Finite-size gap criteria for a qutrit chain with a matrix-product ground state

On an infinite chain with the states |0⟩, |1⟩, |2⟩, Ω has amplitudes ⋯A(s₁)A(s₂)⋯, where
A(0) = [[0,0], [1,0]]
A(1) = [[2,0], [−1,−2]]
A(2) = [[2,3], [0,1]]
In H = Σhᵢ, each h projects 2 adjacent sites on the kernel of their density matrix in Ω. Bound the bulk gap Δ.

All bounds are rounded outwards (lower ones down, upper ones up). The percentage width comes from the printed bounds, as does the percentage after “at least”, which is rounded down.

The entries of A(s₁)A(s₂) give the 2-site states that occur in Ω:
(1,1): 4|11⟩ + 4|12⟩ + 3|20⟩ + |21⟩ + 4|22⟩
(1,2): 6|12⟩ − 6|21⟩ + 9|22⟩
(2,1): 2|01⟩ + 2|02⟩ − 2|10⟩ − 2|12⟩ + |20⟩ − |21⟩
(2,2): 3|02⟩ + 4|11⟩ − 5|12⟩ − 2|21⟩ + |22⟩
They span 4 of 9 dimensions. Products of length 2 span all 2×2 matrices and 3 sites have exactly 4 zero-energy states. So on any longer stretch those differ only by their end indices, and Ω is the infinite chain's only one. The range of h is the orthogonal complement, spanned by these vectors:
|00⟩
|01⟩ + |10⟩; |01⟩ + |02⟩ − |10⟩ + |11⟩ + |12⟩ − 3|20⟩ + |21⟩; 2|02⟩ + |11⟩ + 2|12⟩ − |20⟩ − |21⟩ − 2|22⟩; |01⟩ − 4|02⟩ − |10⟩ + 2|11⟩ + |20⟩ − 3|21⟩ − 2|22⟩

H² is H plus anticommutators, and only those of overlapping terms can be negative. Projectors obey {h₁,h₂} ≥ −c(h₁ + h₂), where c² is the largest eigenvalue x < 1 of h₁h₂. Its distinct blocks with such an x above 0:
On the 26 states connected to |001⟩ h₁ and h₂ have ranks 14 and 14; x = 0.627
So c ≤ 0.792: H² ≥ (1 − 2c)H has coefficient −0.584 and fails.

Finite-size criteria. Let εₘ be the least nonzero level of m consecutive terms. Here ε₅ ≥ 0.2712, so for weights wⱼ the translates of (Σwⱼhⱼ)² sum to at least ε₅(Σwⱼ)²H/5, by Cauchy–Schwarz. That sum counts the products of terms n apart with weight qₙ = Σwⱼwⱼ₊ₙ. Compared with q₁H², it lacks only products of commuting terms, which are ≥ 0, and h² = h bounds its excess.
Knabe's flat weights: w = (1, 1, 1, 1, 1), q = (5, 4, 3, 2, 1), so 4H² + H ≥ (5²/5)·0.2712H, and Δ ≥ 0.089.
Gosset and Mozgunov's j(m + 1 − j): w = (5, 8, 9, 8, 5), q = (259, 224, 154, 80, 25), so 224H² + 35H ≥ (35²/5)·0.2712H, and Δ ≥ 0.140.

The transfer map E(X) = ΣA(s)XA(s)ᵀ is [[8,6,6,9], [−2,−2,0,3], [−2,0,−2,3], [2,2,2,5]] on X₁₁,X₁₂,X₂₁,X₂₂. From (x + 2)(x + 1)(x − 2)(x − 10) = 0 its top eigenvalue is λ = 10, with left eigenvector L = [[1,1], [1,3]] and right R = [[12,−1], [−1,4]]. The next in modulus is 2, so the correlation length is 0.621.

One site has density matrix [[18,−3,9], [−3,40,−11], [9,−11,52]]/110. A single mode Σₓe^(ikx)(Oₓ − ⟨O⟩)Ω is orthogonal to Ω, so Δ is at most its energy f/S, where f and S are the Fourier sums over all x of ⟨O₀†HOₓ⟩ and of the connected Cₓ = ⟨O₀†Oₓ⟩. Cₓ and S come from unrounded values:
O | ⟨O⟩ | C₀, C₁, C₂ | f | k | S | Δ ≤
|0⟩⟨0| | 9/55 | 414/3025, −81/3025, −0.0120 | 0.16907 − (137/1265) cos k | π/3 | 0.12592 | 0.913
|0⟩⟨1| | −3/110 | 0.363, −0.0662, 0.0181 | 0.50378 − 0.0053059 cos k | π | 0.53424 | 0.953
|0⟩⟨2| | 9/110 | 0.466, 153/3025, −0.00833 | 0.763 + 0.166 cos k | π/2 | 0.482 | 1.59
|1⟩⟨0| | −3/110 | 0.163, −0.0662, 0.0181 | 0.1345 − 0.08324 cos k | π | 0.3342 | 0.652
|1⟩⟨1| | 4/11 | 28/121, 84/3025, −0.00605 | 0.293 + 0.0580 cos k | π/2 | 0.243 | 1.21
|1⟩⟨2| | −1/10 | 509/1100, 9/275, 153/5500 | 0.290 + 0.0217 cos k | 0 | 0.589 | 0.530
|2⟩⟨0| | 9/110 | 0.157, 153/3025, −0.00833 | 0.200 + 0.140 cos k | 2π/3 | 0.118 | 1.11
|2⟩⟨1| | −1/10 | 389/1100, 9/275, 153/5500 | 0.365 − 0.00914 cos k | 0 | 0.480 | 0.742
|2⟩⟨2| | 26/55 | 754/3025, 39/3025, −0.0340 | 0.249 + 0.00469 cos k | π/2 | 0.315 | 0.791
Optimizing a plane wave of one tensor B that replaces the A's on 1, 2, 3, 4, 5 sites (8, 24, 72, 216, 648 parameters, 2 s) gives Δ ≤ 0.3398, 0.33665, 0.336542, 0.336539, 0.336539 at k = 0.

The lower bounds from each length follow. A semidefinite program also finds a γ for which H² − γH splits into positive m-term pieces and positive distant products, so Δ ≥ γ.
m | largest matrix | εₘ ≥ | Knabe | Gosset–Mozgunov | unknowns in the program | γ | seconds
2 | 26 | 0.2084 | none | none | 11 | fails (≈ −0.0050) | 0.02
3 | 80 | 0.2543 | none | none | 254 | 0.3343 | 0.1
4 | 242 | 0.2657 | 0.0209 | 0.0782 | 2927 | 0.336491 | 9
5 | 728 | 0.2712 | 0.089 | 0.140 | – | not run | 0.5

So 0.336491 ≤ Δ ≤ 0.336539, a width of 0.014% of the upper bound. The level ε₅ ≤ 0.2713, with 43, 49, 6, 2, <1% of its energy on successive terms, lies at least 19% below Δ: the ends put it inside the bulk gap.

Multiplying A(2) by t and rebuilding h gives these brackets, from γ on 3 terms and B on 4 sites:
t | correlation length | Δ
1/3 | 2.97 | 0 to 0.0174
1/2 | 1.76 | 0.0294 to 0.0789
1 | 0.621 | 0.334 to 0.337
2 | 0.799 | 0.313 to 0.347
3 | 0.875 | 0.113 to 0.157